Driven two-mode Jaynes–Cummings model with a Stark term: lowest level of a sector

A doublet (σz = ±1, σ₊ = σ₋† = |↑⟩⟨↓|) couples to untruncated oscillators a and b. In units of a's quantum,
H = a†a + 2b†b + 0.1σz + 0.25σz a†a + 0.6(abσ₊ + a†b†σ₋) + 0.5(σ₊ + σ₋).
Enclose the lowest energy E among the states that H connects to |0,0,↓⟩ (no quanta in a, none in b).

Bounds are rounded outwards (lower ones down, upper ones up). Gaps, misses and percentage errors come from the printed numbers.

abσ₊ annihilates |0,0,↓⟩, and σ₊ and a†b†σ₋ alternately generate |0,0,↓⟩, |0,0,↑⟩, |1,1,↓⟩, |1,1,↑⟩, |2,2,↓⟩, …. In this chain d(n) = ⟨n|H|n⟩ and β(n) = ⟨n−1|H|n⟩², counting sites from 0.
|j,j,↓⟩: d(2j) = j + 2j − 0.1 − 0.25j = 2.75j − 0.1, β(2j) = 0.36j².
|j,j,↑⟩: d(2j+1) = j + 2j + 0.1 + 0.25j = 3.25j + 0.1, β(2j+1) = 0.25.
Thus d = −0.1, 0.1, 2.65, 3.35, 5.4, 6.6, 8.15, 9.85, … and β = 0, 0.25, 0.36, 0.25, 1.44, 0.25, 3.24, 0.25, ….

For any weight q > 0, a link can lower the energy by at most qψ(n)² + (β/q)ψ(n−1)², by a completed square. So H ≥ diag R, with R(n) = d(n) − q(n) − β(n+1)/q(n+1) and q(0) = 0. The weights q(2j) = 2j and q(2j+1) = 0.5 give
R(2j) = 2.75j − 0.1 − 2j − 0.5 = 0.75j − 0.6,
R(2j+1) = 3.25j + 0.1 − 0.5 − 0.18(j+1) = 3.07j − 0.58.
So R = −0.6, −0.58, 0.15, 2.49, 0.9, … and E ≥ R(0) = −0.6.

Now keep sites 0 to 3 exact. For the tail, q(2j) = 2.5j and q(2j+1) = 2.5 give
R(2j) = 2.75j − 0.1 − 2.5j − 0.1 = 0.25j − 0.2,
R(2j+1) = 3.25j + 0.1 − 2.5 − 0.144(j+1) = 3.106j − 2.544.
Beyond site 3, R(n) ≥ R(4) = 0.3 ≥ x = −0.56, so there the pivots of H − x, eliminated inwards by p(n) = d(n) − x − β(n+1)/p(n+1), are at least q(n). From q(4) = 5, rounding down:
p(3): 3.91 − 1.44/5 → 3.622
p(2): 3.21 − 0.25/3.622 → 3.14
p(1): 0.66 − 0.36/3.14 → 0.545
p(0): 0.46 − 0.25/0.545 → 0.001
All are positive, so E ≥ −0.56. The state ψ = (50, −46, 9, −1) has Σψ² = 4698 and Σdψ² = −250 + 211.6 + 214.65 + 3.35 = 179.6, and the links subtract 2(2300√0.25 + 414√0.36 + 9√0.25) ≥ 2805.8, so ⟨H⟩ ≤ (179.6 − 2805.8)/4698 ≤ −0.559.

The coupling lowers the level by S = d(0) − E ≈ 0.459. Each row is a separate certificate, whose pivots keep more digits than the worked ones.
last site kept | lower (pivots) | upper (chain cut there) | gap/S | time
1 | −0.573 | −0.509 | 0.14 | 2 ms
2 | −0.5597 | −0.5580 | 0.0037 | 2 ms
3 | −0.559142 | −0.559057 | 1.9e-4 | 2 ms
4 | −0.5591280 | −0.5591266 | 3.1e-6 | 3 ms
5 | −0.559127138 | −0.559127109 | 6.3e-8 | 5 ms

The bound −0.6 misses by 8.9% of S, of which 54% is ⟨R⟩ − R(0) and 46% the dropped squares. Uncertified, ⟨a†a⟩ ≈ 0.0167, ⟨b†b⟩ ≈ 0.0167 and ⟨σz⟩ ≈ −0.100.

Second-order perturbation theory about site 0 gives −0.1 − 0.25/0.2 ≈ −1.3500, which is too low by 172% of S. Fourth order adds (0.25/0.2²)(0.25/0.2 − 0.36/2.75) ≈ 6.9943, and the sum, 5.6443, is too high by 1352% of S.

With the couplings scaled by λ, new round weights, and the miss and S taken from each row's upper bound:
λ | bound from the least R | E | its miss/S
0.25 | −0.162500 | [−0.161614, −0.161613] | 1.4%
0.5 | −0.3500 | [−0.2794, −0.2793] | 39%
1.5 | −0.974 | [−0.871, −0.870] | 14%
2 | −1.350 | [−1.207, −1.206] | 13%
3 | −2.350 | [−1.944, −1.943] | 22%